Casimir inequalities for the spin-(½, ½, 3/2, 3/2) Heisenberg polyacene strip

Each cell n ∈ ℤ has spins aₙ, bₙ, cₙ and dₙ of lengths ½, ½, 3/2 and 3/2 (ħ = 1), and

H = Σₙ [4 (aₙ·cₙ + bₙ·dₙ + cₙ·aₙ₊₁ + dₙ·bₙ₊₁) + aₙ·bₙ].

Bound the ground-state energy per cell, e, in exact rationals by adding angular momenta.

Bounds and percentage ranges are rounded outwards (lower ends down, upper ends up), but a fraction's decimal after ≈ is rounded to the nearest. The gap and percentages come from the printed bounds.

Averaged over n, let x = ⟨aₙ·cₙ + bₙ·dₙ + cₙ·aₙ₊₁ + dₙ·bₙ₊₁⟩/4 and y = ⟨aₙ·bₙ⟩, so that e = 16x + y. A block here is two groups of spins, with one coupling inside each and one between them. The pairs in a group of total length A add up to [A(A + 1) − Σs(s + 1)]/2, and groups of lengths A ≥ B have a scalar product in [−B(A + 1), AB]. A block's lowest level, averaged over its images under the lattice's symmetries, is a linear inequality on the means, and a linear program combines these.

Single bonds give x ≥ −5/4 and y ≥ −3/4, so e ≥ −20 − 3/4 = −83/4 = −20.75.

Blocks of three spins:
- a₂·(c₁ + c₂) ≥ −½×(3 + 1), so x ≥ −1 (the last optimum had −5/4).
- a₁·(b₁ + c₁) ≥ −½×(2 + 1), so x + y ≥ −3/2 (was −2).
Then e = 15x + (x + y) ≥ −15 − 3/2 = −33/2 = −16.5. An optimal point is x = −1, y = −1/2.

Blocks of four spins:
- a₂·(c₁ + b₂ + c₂) ≥ −½×(7/2 + 1), so 2x + y ≥ −9/4 (was −5/2).
Then e = 14x + (2x + y) ≥ −14 − 9/4 = −65/4 = −16.25. An optimal point is x = −1, y = −1/4. Such blocks of five or six gain nothing in x and y alone.

All two-group blocks of up to six among seven consecutive spins (ordered a₁, b₁, c₁, d₁, a₂, …), with 10 unknowns, stay at −65/4.

From above, take products of blocks in which two groups at full length are coupled to their least total spin. The projection theorem gives the moments, and a bond between blocks has their product. Periods of 1 and 2 cells were searched.
- Single spins, repeated every cell: point a₁, d₁ up and b₁, c₁ down. Then x = −3/4 and y = −1/4, so e ≤ −49/4 = −12.25.
- Pairs, repeated every cell: couple c₁ with a₁ to total spin 1, pointing up, so that ⟨a₁·c₁⟩ = −5/4, ⟨cᶻ₁⟩ = 5/4 and ⟨aᶻ₁⟩ = −1/4; likewise d₁ with b₁, pointing down. Then x = (−2×5/4 − 2×5/16)/4 = −25/32 and y = −1/16, so e ≤ −201/16 = −12.5625.
- Up to five spins, repeated every two cells: couple c₁ + c₂ (spin 3) with a₂ to total spin 5/2, pointing down, so that, for example, ⟨c₁·a₂⟩ = −1, ⟨cᶻ₁⟩ = −10/7 and ⟨aᶻ₂⟩ = 5/14; likewise d₁ + d₂ with b₂, pointing up; point a₁ up and b₁ down. Then x = (−4×5/7 − 4×1)/8 = −6/7 and y = (−1/4 − 25/196)/2 = −37/196, so e ≤ −2725/196 ≈ −13.9031.

Numerically, weighted clusters of 9 spins certify e ≥ −16.166 (0.4 s for the best cluster tried), and a matrix-product state of bond dimension 32 certifies e ≤ −15.884 (3 s). The gap between the rational bounds −65/4 and −2725/196 is 2.35, about 15% of |e| ≈ 15.884. By the numerical bounds, the rational lower bound's own error is 3 to 16% of that gap.

The matrix-product state has x = −0.9827 and y = −0.1610 (uncertified). Its excess over −65/4, which includes its own error, is the sum of each inequality's slack times its multiplier:

inequality | slack | multiplier | product
x ≥ −1 | 0.0173 | 14 | 0.2422
2x + y ≥ −9/4 | 0.1236 | 1 | 0.1236

These products, from the rounded means, add up to 0.3658.

With coupling J on the y bonds, e = 16x + Jy. The inequalities above give:

J | optimal x, y | e ≥
0 to 8 | −1, −1/4 | −16 − (1/4)J
8 to 16 | −3/4, −3/4 | −12 − (3/4)J